Lattice gas on the trillium lattice, with V₁, V₂ and W

The infinite trillium lattice has sites (2,1,−1), (0,0,0), (−1,2,1), (1,−1,2), repeated with periods (4,0,0), (0,4,0) and (0,0,4), with metric R² = x² + y² + z². Each site has an occupation n = 0 or 1, and H = Σ V nᵢnⱼ + Σ W nᵢnⱼnₖ, counting each pair once, with couplings labelled by symmetry class. W acts on every image of the equilateral triangle (−2,1,−1), (0,0,0), (−1,2,1) (1 per site).

class | R² | example | pairs per site
1 | 6 | (2,1,−1) to (0,0,0) | 3
2 | 14 | (0,0,0) to (3,2,1) | 6

Bound the least energy per site E₀ at each density θ from 0 to 1, for (V₁, V₂, W) = (3, 1, 1), (10, 5, 2), (4, −1, 1), (4, 1, −2) and (5, 3, 2).

With spatial averages θ = ⟨n⟩, P = ⟨nᵢnⱼ⟩ and T = ⟨nᵢnⱼnₖ⟩, the energy per site is E = 3V₁P₁ + 6V₂P₂ + WT. An inequality that holds in every state of a small cluster can be averaged over all the cluster's symmetry images. That makes it a linear constraint on these moments in any configuration, periodic or not. Below, a, b, c, … are the values on a cluster's sites, in order, and brackets give the classes of their pairs. Coexisting domains of two structures attain the chord between their points (θ, E). Kanamori's method proves a chord to be E₀ by writing E minus the chord as a sum of nonnegative terms.

For (3, 1, 1), E = 9P₁ + 6P₂ + T. A search of periodic cells suggests these structures, with moments (θ, P₁, P₂, T):
I: the empty lattice; (0, 0, 0, 0); E = 0
II: particles only where x ≡ 1 mod 4 (4-site cell, space group R32); (1/4, 0, 0, 0); E = 0
III: particles only where z ≡ 0 mod 3 (12-site cell, space group P4₁2₁2); (1/3, 0, 1/9, 0); E = 2/3
IV: particles only where z ≡ 1 mod 2 (4-site cell, space group C222₁); (1/2, 1/6, 1/6, 0); E = 5/2
V: vacancies only where z ≡ 0 mod 3 (12-site cell, space group P4₁2₁2); (2/3, 1/3, 4/9, 0); E = 17/3
VI: vacancies only where x ≡ 0 mod 4 (4-site cell, space group R32); (3/4, 1/2, 1/2, 1/4); E = 31/4
VII: the full lattice; (1, 1, 1, 1); E = 16

Chord I–II is exact, as E = 9P₁ + 6P₂ + T ≥ 0.
On the tetrahedron a (0,0,0), b (3,2,1), c (1,3,2), d (2,1,3) [bc, bd, cd in class 1; ab, ac, ad in 2], the integer N = a+b+c+d has ⟨N⟩ = 4θ and ⟨N²⟩ = 4θ + 6P₁ + 6P₂, so (N−1)(N−2) ≥ 0 gives L₁ = 1 − 4θ + 3P₁ + 3P₂ ≥ 0.
Chord II–III is exact, as E − (8θ − 2) = 2L₁ + 3P₁ + T ≥ 0.
On the equilateral triangle a (−2,1,−1), b (0,0,0), c (−1,2,1) [all pairs in class 1], (a+b+c−1)(a+b+c−2) ≥ 0 gives L₂ = 1 − 3θ + 3P₁ ≥ 0.
Chord III–IV is exact, as E − (11θ − 3) = 2L₁ + L₂ + T ≥ 0.
On the sites of L₁, N = a+b+c+d has ⟨N⟩ = 4θ and ⟨N²⟩ = 4θ + 6P₁ + 6P₂, so (N−2)(N−3) ≥ 0 gives L₃ = 3 − 8θ + 3P₁ + 3P₂ ≥ 0.
Chord IV–V is exact, as E − (19θ − 7) = L₂ + 2L₃ + T ≥ 0.
On (2,1,−1), (0,0,0) [in class 1], L₄ = ⟨(1−a)(1−b)⟩ = 1 − 2θ + P₁ ≥ 0.
On (−2,1,−1), (0,0,0), (−1,2,1) [all pairs in class 1; abc in T], ⟨a(1−b)(1−c) + b(1−a)(1−c) + c(1−a)(1−b)⟩ = 3θ − 6P₁ + 3T, so L₅ = θ − 2P₁ + T ≥ 0.
Chord V–VI is exact, as E − (25θ − 11) = 2L₃ + 5L₄ + L₅ ≥ 0.
On (0,0,0), (3,2,1) [in class 2], L₆ = ⟨(1−a)(1−b)⟩ = 1 − 2θ + P₂ ≥ 0.
Chord VI–VII is exact, as E − (33θ − 17) = 11L₄ + L₅ + 6L₆ ≥ 0.

So at chemical potential μ the ground state has θ = 1/4 for 0 < μ < 8, θ = 1/3 for 8 < μ < 11, θ = 1/2 for 11 < μ < 19, θ = 2/3 for 19 < μ < 25 and θ = 3/4 for 25 < μ < 33. A linear program at fixed θ also bounds E₀, starting from the range that the one-site moment leaves each term alone (Fréchet's inequalities). The table gives its bound at the θ of II, III, IV, V and VI as larger clusters are admitted, and the worst gap there, relative to the 11/8 by which IV beats a random arrangement with the same θ, which has E = 31/8.

θ | 1/4 | 1/3 | 1/2 | 2/3 | 3/4 | gap
each term alone (Fréchet) | 0 | 0 | 0 | 5 | 31/4 | 182%
plus L on ≤ 3 sites | 0 | 0 | 3/2 | 5 | 31/4 | 73%
plus L on ≤ 4 sites | 0 | 2/3 | 5/2 | 17/3 | 31/4 | 0

For (10, 5, 2), E = 30P₁ + 30P₂ + 2T. The candidates are:
I: θ = 0, E = 0
II: θ = 1/4, E = 0
IV: θ = 1/2, E = 10
V: θ = 2/3, E = 70/3
VI: θ = 3/4, E = 61/2
VII: θ = 1, E = 62

Chord I–II is exact, as E = 30P₁ + 30P₂ + 2T ≥ 0.
Chord II–IV is exact, as E − (40θ − 10) = 10L₁ + 2T ≥ 0.
Chord IV–V is exact, as E − (80θ − 30) = 10L₃ + 2T ≥ 0.
Chord V–VI is exact, as E − (86θ − 34) = 10L₃ + 4L₄ + 2L₅ ≥ 0.
Chord VI–VII is exact, as E − (126θ − 64) = 34L₄ + 2L₅ + 30L₆ ≥ 0.
So θ = 1/4 for 0 < μ < 40, θ = 1/2 for 40 < μ < 80, θ = 2/3 for 80 < μ < 86 and θ = 3/4 for 86 < μ < 126.

For (4, −1, 1), E = 12P₁ − 6P₂ + T. The candidates are:
I: θ = 0, E = 0
III: θ = 1/3, E = −2/3
VIII: particles only where 2x + y + z ≡ 0, 5, 7 mod 8 (8-site cell, space group P4₃); (1/2, 1/6, 1/3, 0); E = 0
V: θ = 2/3, E = 4/3
VII: θ = 1, E = 7

On the sites of L₁, N = b+c+d−a has ⟨N⟩ = 2θ and ⟨N²⟩ = 4θ + 6P₁ − 6P₂, so N(N−1) ≥ 0 gives L₇ = θ + 3P₁ − 3P₂ ≥ 0.
Chord I–III is exact, as E + 2θ = 2L₇ + 6P₁ + T ≥ 0.
Chord III–VIII is exact, as E − (4θ − 2) = 2L₂ + 2L₇ + T ≥ 0.
On the sites of L₁, N = b+c+d−a has ⟨N⟩ = 2θ and ⟨N²⟩ = 4θ + 6P₁ − 6P₂, so (N−1)(N−2) ≥ 0 gives L₈ = 1 − θ + 3P₁ − 3P₂ ≥ 0.
Chord VIII–V is exact, as E − (8θ − 4) = 2L₂ + 2L₈ + T ≥ 0.
Chord V–VII is exact, as E − (17θ − 10) = 8L₄ + L₅ + 2L₈ ≥ 0.
So θ = 1/3 for −2 < μ < 4, θ = 1/2 for 4 < μ < 8 and θ = 2/3 for 8 < μ < 17. At θ = 2/3 the linear program's bound, with Fréchet's inequalities always kept, drops from 4/3 to 2/3 without L₈. No other single L matters there.

For (4, 1, −2), E = 12P₁ + 6P₂ − 2T. The candidates are:
I: θ = 0, E = 0
II: θ = 1/4, E = 0
III: θ = 1/3, E = 2/3
IV: θ = 1/2, E = 3
VI: θ = 3/4, E = 17/2
VII: θ = 1, E = 16

On the sites of L₅, ⟨ab(1−c) + ac(1−b) + bc(1−a)⟩ = 3P₁ − 3T, so L₉ = P₁ − T ≥ 0.
Chord I–II is exact, as E = 2L₉ + 10P₁ + 6P₂ ≥ 0.
Chord II–III is exact, as E − (8θ − 2) = 2L₁ + 2L₉ + 4P₁ ≥ 0.
On the sites of L₅, L₁₀ = ⟨(1−a)(1−b)(1−c)⟩ = 1 − 3θ + 3P₁ − T ≥ 0.
Chord III–IV is exact, as E − (14θ − 4) = 2L₁ + 2L₁₀ ≥ 0.
Chord IV–VI is exact, as E − (22θ − 8) = 2L₃ + 2L₁₀ ≥ 0.
Chord VI–VII is exact, as E − (30θ − 14) = 6L₄ + 6L₆ + 2L₁₀ ≥ 0.
So θ = 1/4 for 0 < μ < 8, θ = 1/3 for 8 < μ < 14, θ = 1/2 for 14 < μ < 22 and θ = 3/4 for 22 < μ < 30. At θ = 1/3 the linear program's bound drops from 2/3 to 0 without L₁. No other single L matters there.

For (5, 3, 2), E = 15P₁ + 18P₂ + 2T. The candidates are:
I: θ = 0, E = 0
II: θ = 1/4, E = 0
IX: particles only at (2,1,−9), (2,1,−5), (2,1,−1), (0,0,0), (0,4,0), (−5,−2,1), (−1,−2,1), (3,10,1), (0,0,4), with periods (4,0,4), (0,4,4), (8,8,−8) (24-site cell, space group P3₁21); (3/8, 1/8, 1/24, 0); E = 21/8
IV: θ = 1/2, E = 11/2
V: θ = 2/3, E = 13
VI: θ = 3/4, E = 17
VII: θ = 1, E = 35

Chord I–II is exact, as E = 15P₁ + 18P₂ + 2T ≥ 0.
On (4,0,0), (−1,−2,1), (1,3,2) [ac in a further class 4, with R² = 22; ab, bc in a further class 5, with R² = 30], (a−b+c)(a−b+c−1) ≥ 0 gives θ + P₄ − 2P₅ ≥ 0. On the tetrahedron a (2,1,−1), b (0,0,0), c (3,−2,1), d (1,3,2) [ab in 1; ac, ad, bc, bd in 2; cd in 5], N = a+b+c+d has ⟨N⟩ = 4θ and ⟨N²⟩ = 4θ + 2P₁ + 8P₂ + 2P₅, so (N−1)(N−2) ≥ 0 gives 1 − 4θ + P₁ + 4P₂ + P₅ ≥ 0. On a (1,−1,−2), b (1,3,−2), c (0,0,0), d (4,0,0), e (3,2,1) [ac, de in 1; ad, bc, be, ce in 2; ab, cd in a further class 3, with R² = 16; ae, bd in 4], N = b+c+e−a−d has ⟨N⟩ = θ and ⟨N²⟩ = 5θ − 4P₁ + 8P₂ − 4P₃ − 4P₄, so N(N−1) ≥ 0 gives θ − P₁ + 2P₂ − P₃ − P₄ ≥ 0. On a (2,−3,−1), b (0,0,0), c (4,0,0), d (3,2,1), e (1,−1,2) [be, cd in 1; ab, ac, ae, bd, ce, de in 2; bc in 3; ad in 5], N = a+b+c+d+e has ⟨N⟩ = 5θ and ⟨N²⟩ = 5θ + 4P₁ + 12P₂ + 2P₃ + 2P₅, so (N−1)(N−2) ≥ 0 gives 1 − 5θ + 2P₁ + 6P₂ + P₃ + P₅ ≥ 0. Adding these four cancels P₃, P₄ and P₅ and leaves L₁₁ = 2 − 7θ + 2P₁ + 12P₂ ≥ 0.
Chord II–IX is not proved: E − (21θ − 69/13) = (63/13)L₁ + (3/13)L₁₁ + (9/13)P₂ + 2T ≥ 0 falls 3/52 short, at moments (4/13, 1/13, 0, 0) for which no structure was found.
On (1,3,−2), (0,0,0), (3,2,1) [all pairs in class 2], (a+b+c−1)(a+b+c−2) ≥ 0 gives L₁₂ = 1 − 3θ + 3P₂ ≥ 0.
Chord IX–IV is exact, as E − (23θ − 6) = 5L₁ + L₁₂ + 2T ≥ 0.
On the tetrahedron a (0,0,0), b (3,2,1), c (1,3,2), d (2,1,3) [ab, ac, ad in class 2; bcd in T], L₁₃ = ⟨abcd + b(1−a)(1−c)(1−d) + (1−a)(1−b)(1−d) + (1−a)(1−b)(1−c)⟩ = 2 − 5θ + 3P₂ + T ≥ 0.
Chord IV–V is exact, as E − (45θ − 17) = 5L₃ + L₁₃ + T ≥ 0.
Chord V–VI is exact, as E − (48θ − 19) = 6L₃ + L₄ + 2L₅ ≥ 0.
Chord VI–VII is exact, as E − (72θ − 37) = 19L₄ + 2L₅ + 18L₆ ≥ 0.
So θ = 1/2 for 23 < μ < 45, θ = 2/3 for 45 < μ < 48 and θ = 3/4 for 48 < μ < 72. This leaves out the structures next to an unproved chord.

The searches whose results were kept took 1 s.